Tsirelson's bound for a Bell operator with 6 + 4 observables

Hermitian operators Aᵢ on one system and Bⱼ on another all square to 1. Let E₀ be the least mean of H over all such operators and all states. Does the bound for numbers ±1 still hold?
  (a) H = A₁(B₁ + B₂ + B₃ + B₄) + A₂(B₁ − B₂ + B₄) + A₃(B₁ − B₃ − B₄) + A₄(B₁ + B₃ + B₄) + A₅(B₃ − B₄) + A₆(B₃ + B₄)
  (b) H = A₁(B₁ + B₂ + B₃ + B₄) + A₂(B₁ − 2B₂ − 2B₄) + A₃(B₁ − B₃ + B₄) + A₄(B₁ + 2B₃ + B₄) + A₅(B₃ + B₄) + A₆(B₃ − B₄)
  (c) H = A₁(2B₁ + 2B₂ + B₃ + 2B₄) + A₂(2B₁ − 2B₂ + 2B₄) + A₃(B₁ − B₃ − B₄) + A₄(B₁ − 2B₃ − B₄) + A₅(B₃ − 2B₄) + A₆(B₃ + 2B₄)

Bounds are rounded outwards (lower ones down, upper ones up). Percentages come from the rounded numbers as printed.

(a) Write H = Σ AᵢCᵢ. With numbers ±1, the best A's give −Σ|Cᵢ|, and B₁ = 1 loses nothing. The signs of the B's give Σ|Cᵢ| = 11 for ++++, 7 for +++−, 7 for ++−+, 7 for ++−−, 11 for +−++, 5 for +−+−, 7 for +−−+, 9 for +−−−. So classically H ≥ −11.

For operators, with braces for anticommutators,
  C₁² = 4 + {B₁, B₂} + {B₁, B₃} + {B₁, B₄} + {B₂, B₃} + {B₂, B₄} + {B₃, B₄}
  C₂² = 3 − {B₁, B₂} + {B₁, B₄} − {B₂, B₄}
  C₃² = 3 − {B₁, B₃} − {B₁, B₄} + {B₃, B₄}
  C₄² = 3 + {B₁, B₃} + {B₁, B₄} + {B₃, B₄}
  C₅² = 2 − {B₃, B₄}
  C₆² = 2 + {B₃, B₄}
Weights are chosen roughly in proportion to 1/√⟨Cᵢ²⟩ at a numerical minimum of ⟨H⟩. The anticommutators cancel or fit into squares: W = C₁² + C₂² + 2C₃² + C₄² + 5C₅² + 2C₆² = 30 + {B₁, B₄} + {B₂, B₃} + {B₃, B₄} = 36 − [(B₁ − B₄)² + (B₂ − B₃)² + (B₃ − B₄)²] ≤ 36. As ⟨AᵢCᵢ⟩² ≤ ⟨Cᵢ²⟩, Cauchy–Schwarz gives ⟨H⟩² ≤ (1 + 1 + 1/2 + 1 + 1/5 + 1/2)·36 = 756/5, and E₀ ≥ −12.2964.

In a singlet, spin components along unit vectors a and b have the mean product −a·b, so an Aᵢ along Cᵢ gives minus its length. With Pauli matrices Z and X, take B₁ = Z, B₂ = −(5/13)Z − (12/13)X, B₃ = (5/13)Z − (12/13)X, B₄ = (12/13)Z − (5/13)X. Then
  C₁ = (25/13)Z − (29/13)X, of length √1466/13
  C₂ = (30/13)Z + (7/13)X, of length √949/13
  C₃ = −(4/13)Z + (17/13)X, of length √305/13
  C₄ = (30/13)Z − (17/13)X, of length √1189/13
  C₅ = −(7/13)Z − (7/13)X, of length 7√2/13
  C₆ = (17/13)Z − (17/13)X, of length 17√2/13
and ⟨H⟩ ≤ −11.9216, which breaks the classical bound.

Hence −12.2964 ≤ E₀ ≤ −11.9216, a gap of 41% of the trial state's violation of the classical bound (11.9216 − 11 = 0.9216).

(b) The signs of the B's give Σ|Cᵢ| = 14 for ++++, 8 for +++−, 10 for ++−+, 6 for ++−−, 10 for +−++, 10 for +−+−, 6 for +−−+, 12 for +−−−. So classically H ≥ −14.

For operators,
  C₁² = 4 + {B₁, B₂} + {B₁, B₃} + {B₁, B₄} + {B₂, B₃} + {B₂, B₄} + {B₃, B₄}
  C₂² = 9 − 2{B₁, B₂} − 2{B₁, B₄} + 4{B₂, B₄}
  C₃² = 3 − {B₁, B₃} + {B₁, B₄} − {B₃, B₄}
  C₄² = 6 + 2{B₁, B₃} + {B₁, B₄} + 2{B₃, B₄}
  C₅² = 2 + {B₃, B₄}
  C₆² = 2 − {B₃, B₄}
Then W = C₁² + C₂² + 2C₃² + C₄² + 2C₅² + 4C₆² = 37 − {B₁, B₂} + {B₁, B₃} + 2{B₁, B₄} + {B₂, B₃} + 5{B₂, B₄} − {B₃, B₄} = 51 − [(−B₁ − B₂ + B₃ + B₄)² + (B₁ − B₄)² + 4(B₂ − B₄)²] ≤ 51. So ⟨H⟩² ≤ (1 + 1 + 1/2 + 1 + 1/2 + 1/4)·51 = 867/4, and E₀ ≥ −17√3/2 ≥ −14.7225.

Take B₁ = Z, B₂ = Z, B₃ = (3/5)Z + (4/5)X, B₄ = Z. Then
  C₁ = (18/5)Z + (4/5)X, of length 2√85/5
  C₂ = −3Z, of length 3
  C₃ = (7/5)Z − (4/5)X, of length √65/5
  C₄ = (16/5)Z + (8/5)X, of length 8√5/5
  C₅ = (8/5)Z + (4/5)X, of length 4√5/5
  C₆ = −(2/5)Z + (4/5)X, of length 2√5/5
and ⟨H⟩ = −3 − 14√5/5 − √65/5 − 2√85/5 ≤ −14.5612, which breaks the classical bound.

Hence −14.7225 ≤ E₀ ≤ −14.5612, a gap of 29% of the trial state's violation of the classical bound (14.5612 − 14 = 0.5612).

(c) The signs of the B's give Σ|Cᵢ| = 16 for ++++, 10 for +++−, 14 for ++−+, 14 for ++−−, 16 for +−++, 8 for +−+−, 14 for +−−+, 16 for +−−−. So classically H ≥ −16.

For operators,
  C₁² = 13 + 4{B₁, B₂} + 2{B₁, B₃} + 4{B₁, B₄} + 2{B₂, B₃} + 4{B₂, B₄} + 2{B₃, B₄}
  C₂² = 12 − 4{B₁, B₂} + 4{B₁, B₄} − 4{B₂, B₄}
  C₃² = 3 − {B₁, B₃} − {B₁, B₄} + {B₃, B₄}
  C₄² = 6 − 2{B₁, B₃} − {B₁, B₄} + 2{B₃, B₄}
  C₅² = 5 − 2{B₃, B₄}
  C₆² = 5 + 2{B₃, B₄}
Then W = 2C₁² + 2C₂² + 4C₃² + 3C₄² + 5C₅² + 3C₆² = 120 − 6{B₁, B₃} + 9{B₁, B₄} + 4{B₂, B₃} + 10{B₃, B₄} = 156 − [4(B₂ − B₃)² + (3/2)(2B₁ + 2B₃ − 3B₄)² + (B₃ − B₄)² + (1/2)B₄²] ≤ 156. So ⟨H⟩² ≤ (1/2 + 1/2 + 1/4 + 1/3 + 1/5 + 1/3)·156 = 1651/5, and E₀ ≥ −18.1715.

Take B₁ = Z, B₂ = −(1/2)Z − (√3/2)X, B₃ = −(1/2)Z − (√3/2)X, B₄ = (1/2)Z − (√3/2)X. Then
  C₁ = (3/2)Z − (5√3/2)X, of length √21
  C₂ = 4Z, of length 4
  C₃ = Z + √3 X, of length 2
  C₄ = (3/2)Z + (3√3/2)X, of length 3
  C₅ = −(3/2)Z + (√3/2)X, of length √3
  C₆ = (1/2)Z − (3√3/2)X, of length √7
and ⟨H⟩ = −9 − √3 − √7 − √21 ≤ −17.9603, which breaks the classical bound.

Hence −18.1715 ≤ E₀ ≤ −17.9603, a gap of 11% of the trial state's violation of the classical bound (17.9603 − 16 = 1.9603).